Proving Temple's hypothesis for ¹A₁, ³A₁ and ³B₂ in CH₂⁶⁺ (isosceles triangle with apex angle 120°, R = 1.5 bohr)

Two electrons move in the continuum around fixed nuclei: H(1) and H(2) are each a distance R from C, at an angle of 120°, where R = 1.5. In atomic units Ĥ = h₁ + h₂ + 1/r₁₂, with h = −∇²/2 − 1/r_H(1) − 6/r_C − 1/r_H(2). Energies omit the nuclear repulsion, 2·6/1.5 + 1/2.598 ≈ 8.385. The point group is C2v, with H(1) at (0, 1.30, −0.56), C at (0, 0, 0.19) and H(2) at (0, −1.30, −0.56). In each of the sectors ¹A₁ (totally symmetric), ³A₁ and ³B₂ (transforming like y), the levels are E₀ ≤ E₁ ≤ …, with each multiplet counted once. How much repulsion must a bound on E₁ keep for Temple's inequality to bound E₀?

Bounds are rounded outwards (lower ones and ρ down, upper ones up). Gaps and widths come from the printed numbers, and the gaps are rounded up.

For a normalized ψ of K symmetrized correlated Gaussians, λ = ⟨Ĥ⟩ is an upper bound and r = (Ĥ − λ)ψ is the residual. If λ < ρ ≤ E₁, then (Ĥ − E₀)(Ĥ − ρ) ≥ 0, which gives Temple's E₀ ≥ λ − ‖r‖²/(ρ − λ). Even with half its kinetic energy, h is certified to stay above −40. So with T the electrons' kinetic energy and any s > 0, Ĥ + c ≥ (T + s)/2 for c = 80 + s/2. Dividing the product by Ĥ + c discounts the residual's short wavelengths, and gives the weighted bound E₀ ≥ λ − μ(ρ + c)/(ρ − λ) for a certified μ ≥ 2⟨r|(T + s)⁻¹|r⟩. Both norms are rounded up far enough to cover the rounding of λ.

The states of h below −1.54 are counted by the eigenvalues above 1 of its Birman–Schwinger kernel. Expanding that in 1950 Sturmians, with a bound on the rest, shows that eigenvalue number 31 is at most 0.937, so there are only 30: 13×a₁ + 7×b₂ + 7×b₁ + 3×a₂. Gaussian orbitals |i⟩ approximate those, and 4×b₂ + 7×a₁ + 3×b₁ + a₂ more, marked °, allow for correlation. Bounds on their residuals prove h ≥ Σ eᵢ|i⟩⟨i| − 1.54(1 − P), where P projects on all 45. These are the main ones used below, with their radius about the centre of charge, their mean inverse distance from each kind of centre (which shows where they sit) and their e:

orbital | √⟨r²⟩ | ⟨1/r_H(1)⟩ | ⟨1/r_C⟩ | e
1a₁ | 0.343 | 0.67 | 6.00 | −19.338
2a₁ | 0.939 | 0.80 | 1.47 | −6.058
1b₂ | 0.944 | 0.77 | 1.45 | −5.984
3a₁ | 1.1 | 0.56 | 1.53 | −5.613
2b₂ | 1.6 | 0.95 | 0.84 | −3.670
4a₁ | 1.6 | 0.91 | 0.82 | −3.551
5a₁ | 1.7 | 0.63 | 0.77 | −3.207
3b₂ | 1.9 | 0.54 | 0.73 | −3.001
7a₁ | 2.2 | 0.40 | 0.72 | −2.773
4b₂ | 2.5 | 0.55 | 0.48 | −2.083
5b₂ | 2.5 | 0.48 | 0.50 | −1.970
6b₂ | 2.9 | 0.45 | 0.47 | −1.957
13a₁ | 3.8 | 0.28 | 0.43 | −1.656
8b₂° | 2.1 | 0.85 | 1.02 | −0.761
16a₁° | 2.0 | 0.54 | 1.38 | −0.331
20a₁° | 0.51 | 0.66 | 10.17 | 14.978

Without repulsion a configuration has its bare energy, the sum of its e. A state with an electron outside P is only known to lie above −19.338 − 1.54 = −20.878, a ceiling on every bound from these orbitals. Bazley's projection restores part of the repulsion: by Cauchy–Schwarz, 1/r₁₂ is at least the operator that is (Q r₁₂ Q)⁻¹ on a set Q of configurations and 0 elsewhere, so that replacement lowers every level. A bound is set either by an eigenvalue of the matrix inside Q or by something left outside. Q starts from the lowest two configurations. Each later step adds the lowest one outside if that holds the bound down, and otherwise the one that gains most at that step. The first few give a certificate: with their bare energies D on a diagonal and a rounded matrix M ≥ Q r₁₂ Q, completing squares in D + M⁻¹ − x leaves as many negative ones as there are eigenvalues below x. That is done with the exact M⁻¹ and shown rounded, without terms under 0.0005, and rounding M and x can leave it a little below the table's row for the same configurations. The conclusions use each table's last row, and not these short certificates. Each table also shows how far below λ the two bounds on E₀ fall with that ρ, rounded up.

¹A₁ has 20·21/2 (a₁⊗a₁) + 11·12/2 (b₂⊗b₂) + 10·11/2 (b₁⊗b₁) + 4·5/2 (a₂⊗a₂) = 341 configurations. With K = 64 (8.1 s), λ = −35.0738973, ‖r‖² = 8.27, s = 20, c = 90 and μ = 6.25×10⁻⁶.

added to Q | its bare energy | ρ set by | ρ | ρ − λ | Temple gap | weighted gap
nothing |  | 1a₁ 2a₁ | −25.396 | 9.6778973 | 0.855 | 0.0000418
(1a₁)² | −19.338 − 19.338 = −38.676 | 1a₁ 2a₁ | −25.396 | 9.6778973 | 0.855 | 0.0000418
1a₁ 2a₁ | −19.338 − 6.058 = −25.396 | 1a₁ 3a₁ | −24.951 | 10.1228973 | 0.817 | 0.0000402
1a₁ 3a₁ | −19.338 − 5.613 = −24.951 | Q's matrix | −24.342 | 10.7318973 | 0.771 | 0.0000383
1a₁ 4a₁ | −19.338 − 3.551 = −22.889 | Q's matrix | −24.317 | 10.7568973 | 0.769 | 0.0000382
1a₁ 5a₁ | −19.338 − 3.207 = −22.545 | Q's matrix | −24.300 | 10.7738973 | 0.768 | 0.0000382
1a₁ 20a₁° | −19.338 + 14.978 = −4.360 | Q's matrix | −24.286 | 10.7878973 | 0.767 | 0.0000381
all 341 |  | Q's matrix | −24.125 | 10.9488973 | 0.756 | 0.0000377

Dropping the repulsion already gives ρ > λ. For the first three, with x = −24.344:

rows of M | rows of M⁻¹, to four decimals | diagonal of D + M⁻¹ − x
0.366  −0.078  0.071 | 2.8155  0.2095  −0.1990 | −11.5165
−0.078  0.963  −0.090 | 0.2095  1.0637  0.0889 | 0.0117
0.071  −0.090  0.910 | −0.1990  0.0889  1.1232 | 0.5162

The quadratic form is about −11.517(v₁ − 0.018v₂ + 0.017v₃)² + 0.520(v₃ + 0.164v₂)² + 0.0015v₂². Outside Q nothing is below 1a₁ 4a₁ at −22.889, so E₁ ≥ −24.344, against the table's −24.342.

³A₁ has 20·19/2 (a₁⊗a₁) + 11·10/2 (b₂⊗b₂) + 10·9/2 (b₁⊗b₁) + 4·3/2 (a₂⊗a₂) = 296 configurations. With K = 256 (79 s), λ = −24.25828, ‖r‖² = 6.78, s = 20, c = 90 and μ = 9.89×10⁻⁶.

added to Q | its bare energy | ρ set by | ρ | ρ − λ | Temple gap | weighted gap
nothing |  | 1a₁ 3a₁ | −24.951 | −0.69272 | no bound | no bound
1a₁ 2a₁ | −19.338 − 6.058 = −25.396 | Q's matrix | −24.386 | −0.12772 | no bound | no bound
1a₁ 3a₁ | −19.338 − 5.613 = −24.951 | Q's matrix | −23.871 | 0.38728 | 17.6 | 0.00169
1a₁ 7a₁ | −19.338 − 2.773 = −22.111 | Q's matrix | −23.839 | 0.41928 | 16.2 | 0.00157
1a₁ 16a₁° | −19.338 − 0.331 = −19.669 | Q's matrix | −23.823 | 0.43528 | 15.6 | 0.00151
1a₁ 13a₁ | −19.338 − 1.656 = −20.994 | Q's matrix | −23.804 | 0.45428 | 15.0 | 0.00145
1a₁ 20a₁° | −19.338 + 14.978 = −4.360 | Q's matrix | −23.798 | 0.46028 | 14.8 | 0.00143
all 296 |  | Q's matrix | −23.723 | 0.53528 | 12.7 | 0.00123

In this order it takes two configurations to lift ρ above λ. For the first three, with x = −23.841:

rows of M | rows of M⁻¹, to four decimals | diagonal of D + M⁻¹ − x
0.991  −0.075  0.019 | 1.0152  0.0811  0.0012 | −0.5398
−0.075  0.943  −0.268 | 0.0811  1.1091  0.1486 | −0.0009
0.019  −0.268  1.990 | 0.0012  0.1486  0.5225 | 2.2525

The quadratic form is about 2.253(v₃ + 0.001v₁ + 0.066v₂)² − 0.540(v₁ − 0.150v₂)² + 0.0015v₂². Outside Q nothing is below 1a₁ 4a₁ at −22.889, so E₁ ≥ −23.841, against the table's −23.839.

³B₂ has 20·11 (a₁⊗b₂) + 10·4 (b₁⊗a₂) = 260 configurations. With K = 128 (24 s), λ = −24.077404, ‖r‖² = 6.57, s = 20, c = 90 and μ = 2.04×10⁻⁵.

added to Q | its bare energy | ρ set by | ρ | ρ − λ | Temple gap | weighted gap
nothing |  | 1a₁ 2b₂ | −23.008 | 1.069404 | 6.15 | 0.001278
1a₁ 1b₂ | −19.338 − 5.984 = −25.322 | 1a₁ 2b₂ | −23.008 | 1.069404 | 6.15 | 0.001278
1a₁ 2b₂ | −19.338 − 3.670 = −23.008 | 1a₁ 3b₂ | −22.339 | 1.738404 | 3.78 | 0.000794
1a₁ 3b₂ | −19.338 − 3.001 = −22.339 | Q's matrix | −22.327 | 1.750404 | 3.76 | 0.000789
1a₁ 8b₂° | −19.338 − 0.761 = −20.099 | Q's matrix | −22.311 | 1.766404 | 3.72 | 0.000782
1a₁ 6b₂ | −19.338 − 1.957 = −21.295 | Q's matrix | −22.288 | 1.789404 | 3.68 | 0.000772
1a₁ 5b₂ | −19.338 − 1.970 = −21.308 | Q's matrix | −22.280 | 1.797404 | 3.66 | 0.000769
all 260 |  | Q's matrix | −22.237 | 1.840404 | 3.57 | 0.000752

Dropping the repulsion already gives ρ > λ. For the first three, with x = −22.328:

rows of M | rows of M⁻¹, to four decimals | diagonal of D + M⁻¹ − x
0.924  −0.238  −0.207 | 1.1536  0.1676  0.1257 | −1.8404
−0.238  1.565  0.098 | 0.1676  0.6655  −0.0173 | −0.0145
−0.207  0.098  1.769 | 0.1257  −0.0173  0.5810 | 0.5700

The quadratic form is about −1.840(v₁ − 0.091v₂ − 0.068v₃)² + 0.579(v₃ − 0.010v₂)² + 0.0007v₂². Outside Q nothing is below 1a₁ 4b₂ at −21.421, so E₁ ≥ −22.328, against the table's −22.327.

Below, E₀ is enclosed by λ and the smallest gap. Separate Ritz calculations bound E₁ from above. The width of E₀'s enclosure is given relative to the ionization energy (the ion's ground energy, from a separate trial function, less this level's upper bound: −19.334 + 35.073 = 15.739 for ¹A₁, −19.334 + 24.258 = 4.924 for ³A₁, −19.334 + 24.077 = 4.743 for ³B₂).

sector | leading configurations of E₀ → E₁ (uncertified) | E₀ | width | E₁ | E₁ − E₀
¹A₁ | (1a₁)² (99%) → 1a₁ 2a₁ (94%) | [−35.0739350, −35.0738973] | 0.00024% | [−24.125, −24.085] | [10.948, 10.989]
³A₁ | 1a₁ 2a₁ (94%) → 1a₁ 3a₁ (94%) | [−24.25951, −24.25828] | 0.025% | [−23.723, −23.707] | [0.535, 0.553]
³B₂ | 1a₁ 1b₂ (97%) → 1a₁ 2b₂ (96%) | [−24.078156, −24.077404] | 0.016% | [−22.237, −22.215] | [1.840, 1.864]

The second Ritz value of ψ's Gaussians, −23.677 in ¹A₁ and −22.183 in ³B₂, is above E₁ and would be a false ρ. The lowest triplet is ³A₁, as the same methods give ³B₂ ≥ −24.078156, ³B₁ ≥ −23.790 and ³A₂ ≥ −21.809.